An electron outside a charged metal sphere

The sphere has radius a = 60 and charge 1, and the electron has ℓ = 2. At height z, with the centrifugal term included, v = 0.25/z − 0.25/(z + 120) − 33/(z + 60)² + 1/(z + 60). In atomic units H = −½ d²/dz² + V on the continuum z > 0, with a hard wall at 0 and V = −v. Enclose E, the lowest level.

Bounds are rounded outwards (lower ones down, upper ones up). Gaps and percentages come from the printed numbers.

Near 0, v ≈ 0.25/z + 13/2400, and far out v ≈ 1/(z + 60) − 3/(z + 60)² + 108000/(z + 60)⁴.

The positive function ψ = z (z + 4.2)^(−0.002772) exp(−0.24934z) has
  Hψ/ψ = V − 0.0310852178 + 0.25/z − 0.00135117048/(z + 4.2) − 0.001389841992/(z + 4.2)².
Interval arithmetic shows that this exceeds −0.0371 everywhere, so by Barta's theorem E does too.
Some values, each from the unrounded v:
z | z·v | V | Hψ/ψ
0.2 | 0.251 | −1.26 | −0.0369
0.6 | 0.253 | −0.422 | −0.0369
2 | 0.261 | −0.130 | −0.0368
3 | 0.267 | −0.0889 | −0.0368
5 | 0.278 | −0.0556 | −0.0368
6 | 0.284 | −0.0473 | −0.0368
9 | 0.301 | −0.0334 | −0.0368
20 | 0.361 | −0.0181 | −0.0367
30 | 0.411 | −0.0137 | −0.0365

Temple's E ≥ ⟨H⟩ − variance/(ρ − ⟨H⟩) needs a floor ρ under all but one level. Counting nodes in a staircase below V gives ρ = −0.0136. The trial φ = z exp(−0.25z) has Hφ = z (−0.03125)exp(−0.25z) + (V + 0.25/z)φ, so ⟨H⟩ ≈ 0.03125 − 0.06807 = −0.03682, the first term being kinetic, with variance 2.22e-9. Subtracting 2.22e-9/0.0232 gives E ≥ −0.03683.

Lehmann's and Ritz's bounds from z (1 + (α − 0.25)z)exp(−αz), with a geometric sequence of α chosen afresh in each row. The moments (uncertified) are Ritz's, and the variance is that of the mixture with the highest Temple bound. Gaps are relative to the binding at the best upper bound.
functions | first α | ratio | ⟨z⟩ | ⟨v⟩ | variance | lower | upper | gap/binding | seconds, given the α
1 | 0.25 | – | 6.00 | 0.0681 | 2.2e-9 | −0.036821218 | −0.036821122 | 2.6e-6 | 0.01
2 | 0.24 | 1.2 | 6.01 | 0.0680 | 9.0e-11 | −0.0368211601 | −0.0368211581 | 5.4e-8 | 0.02

So −0.0368211601 ≤ E ≤ −0.0368211581. Half of the variance comes from z < 2.7 with one function, and from z < 19 with 2. Relative to the binding energy, the earlier lower bound falls short of the best upper one by 0.76% (Barta). The state is bound by about 1000 meV, 0.32 nm above the wall on average.

Varying a:
a | lower | upper
21 | −0.044272 | −0.044271
42 | −0.038837 | −0.038836
60 | −0.036822 | −0.036821
84 | −0.035361 | −0.035360
168 | −0.033392 | −0.033391